Limits on short-range order in an alloy on the square-hexagon-dodecagon lattice

The infinite square-hexagon-dodecagon lattice has sites (1,−4), (3,−4), (4,−3), (4,−1), (−4,1), (3,1), (4,2), (−4,3), (1,3), (−3,4), (−1,4), (2,4), repeated with periods (5,5) and (−5,10), with metric R² = x² + xy + y². A fraction θ of the sites hold solute atoms (n = 1), and the rest host atoms (n = 0). Each symmetry class of pairs has a mean P = ⟨nᵢnⱼ⟩ and a Warren–Cowley parameter α = (P − θ²)/(θ − θ²).

class | R² | example | pairs per site
1 | 3 | (3,1) to (4,2) | 1/2
1′ | 3 | (4,−1) to (3,1) | 1/2
2 | 4 | (3,1) to (1,3) | 1/2
3 | 7 | (4,2) to (1,3) | 1/2

Bound α₃ from both sides, over all arrangements with (θ, α₁, α₁′, α₂) = (1/4, −0.1, 0.3, 0.6), (1/6, 0.35, −0.2, −0.15) or (1/3, −0.5, 0.7, −0.5).

An inequality that holds in every state of a small cluster can be averaged over all the cluster's symmetry images. That makes it a linear constraint on the moments (θ, P₁, P₁′, P₂, P₃) in any configuration, periodic or not. Below, a, b, c, … are the values on a cluster's sites, in order, and brackets give the classes of their pairs. Coexisting domains of periodic structures attain any weighted mean of their moments.

For (1/4, −0.1, 0.3, 0.6), P = (1 + 3α)/16.
Trivially P₁ ≥ 0, so α₁ ≥ −1/3. Let I be the pure host, with moments (0, 0, 0, 0, 0). Let II be solute atoms only at (4,−3), (6,1), (4,2), (1,3), (−1,4), (1,8), with periods (5,5), (−5,10) (12-site cell), with moments (1/2, 0, 1/3, 0, 1/2). The mixture (1/2) I + (1/2) II attains it.
On the pair a (3,1), b (4,2) [in class 1], L₁ = ⟨b(1−a)⟩ = θ − P₁ ≥ 0.
P₁ = θ − L₁ ≤ 1/4, so α₁ ≤ 1. Let III be the pure solute, with moments (1, 1, 1, 1, 1). The mixture (3/4) I + (1/4) III attains it.

Now fix α₁ = −0.1, so that P₁ = 7/160.
Trivially P₁′ ≥ 0, so α₁′ ≥ −1/3. Let IV be solute atoms only at (4,−1), (1,3), (2,4), (1,8), with periods (5,5), (−5,10) (12-site cell), with moments (1/3, 1/3, 0, 0, 0). Let V be solute atoms only where x ≡ 1, 3 mod 5 (12-site cell), with moments (1/2, 0, 0, 1/2, 0). The mixture (73/160) I + (21/160) IV + (33/80) V attains it.
On (4,−1), (3,1) [in class 1′], L₂ = ⟨a(1−b)⟩ = θ − P₁′ ≥ 0.
P₁′ = θ − L₂ ≤ 1/4, so α₁′ ≤ 1. Let VI be solute atoms only where x − y ≡ 7, 8 mod 15 (12-site cell), with moments (1/3, 0, 1/3, 0, 1/3). The mixture (27/80) I + (99/160) VI + (7/160) III attains it.

Now fix α₁′ = 0.3, so that P₁ = 7/160 and P₁′ = 19/160.
Trivially P₂ ≥ 0, so α₂ ≥ −1/3. Let VII be solute atoms only at (1,−7), (2,−6), (−11,2), (2,4), (1,6), (1,11), with periods (5,5), (15,−15) (24-site cell), with moments (1/4, 0, 1/4, 0, 0). Let VIII be solute atoms only where 4x − y ≡ 1, 2, 13, 14 mod 15 (12-site cell), with moments (1/2, 0, 0, 0, 1/2). Let IX be solute atoms only where x − y ≡ 2 mod 3 (12-site cell), with moments (1/2, 1/2, 1/2, 0, 0). The mixture (7/20) I + (3/10) VII + (21/80) VIII + (7/80) IX attains it.
On (3,1), (1,3) [in class 2], L₃ = ⟨b(1−a)⟩ = θ − P₂ ≥ 0.
P₂ = θ − L₃ ≤ 1/4, so α₂ ≤ 1. Let X be solute atoms only at (1,−4), (3,−4), (−1,−3), (4,−3), (−3,−1), (4,−1), (−4,1), (3,1), (−4,3), (1,3), (−3,4), (−1,4), with periods (15,0), (0,15) (36-site cell), with moments (1/3, 0, 1/3, 1/3, 0). The mixture (15/32) I + (9/40) X + (21/80) V + (7/160) III attains it.

Now fix α₂ = 0.6, so that P₁ = 7/160, P₁′ = 19/160 and P₂ = 7/40.
Trivially P₃ ≥ 0, so α₃ ≥ −1/3. Let XI be solute atoms only where 4x − y ≡ 8, 11 mod 15 (12-site cell), with moments (1/4, 0, 0, 0, 0). The mixture (29/80) I + (1/8) XI + (9/40) X + (1/5) V + (7/80) IX attains it.
On the right triangle a (3,1), b (4,2), c (1,3) [ab in class 1; ac in 2; bc in 3], the integer N = a+b−c has ⟨N⟩ = θ and ⟨N²⟩ = 3θ + 2P₁ − 2P₂ − 2P₃, so N(N−1) ≥ 0 gives L₄ = θ + P₁ − P₂ − P₃ ≥ 0.
P₃ = θ + P₁ − P₂ − L₄ ≤ 19/160, so α₃ ≤ 3/10. The mixture (15/32) I + (9/40) VI + (21/80) V + (7/160) III attains it. These bounds on α₃ span 48% of a lone pair's range, −1/3 to 1.

For (1/6, 0.35, −0.2, −0.15), P = (1 + 5α)/36, so P₁ = 11/144, P₁′ = 0 and P₂ = 1/144.
Trivially P₃ ≥ 0, so α₃ ≥ −1/5. The mixture (61/144) I + (1/3) XI + (11/48) IV + (1/72) V attains it.
On the sites of L₄, (a−b+c)(a−b+c−1) ≥ 0 gives L₅ = θ − P₁ + P₂ − P₃ ≥ 0.
P₃ = θ − P₁ + P₂ − L₅ ≤ 7/72, so α₃ ≤ 1/2. Let XII be solute atoms only where 2x + y ≡ 2, 13 mod 15 (12-site cell), with moments (1/3, 1/3, 0, 1/3, 1/3). The mixture (85/144) I + (5/24) IV + (1/48) XII + (13/72) VIII attains it. These bounds on α₃ span 58% of a lone pair's range, −1/5 to 1.

For (1/3, −0.5, 0.7, −0.5), P = (1 + 2α)/9, so P₁ = 0, P₁′ = 4/15 and P₂ = 0.
On the rectangle a (3,1), b (4,2), c (1,3), d (2,4) [ab, cd in 1; ac, bd in 2; ad, bc in 3], N = a+b+c+d has ⟨N⟩ = 4θ and ⟨N²⟩ = 4θ + 4P₁ + 4P₂ + 4P₃, so (N−1)(N−2) ≥ 0 gives L₆ = 1 − 4θ + 2P₁ + 2P₂ + 2P₃ ≥ 0.
P₃ = (4θ + L₆ − 1 − 2P₁ − 2P₂)/2 ≥ 1/6, so α₃ ≥ 1/4. The mixture (2/3) VII + (1/30) VIII + (3/10) II attains it.
P₃ = θ + P₁ − P₂ − L₄ ≤ 1/3, so α₃ ≤ 1. The mixture (1/15) I + (4/5) VI + (2/15) VIII attains it. These bounds on α₃ span 50% of a lone pair's range, −1/2 to 1. They rule out α₃ = 0.

The searches whose results were kept took 0.06 s, with candidate clusters and inequalities already listed.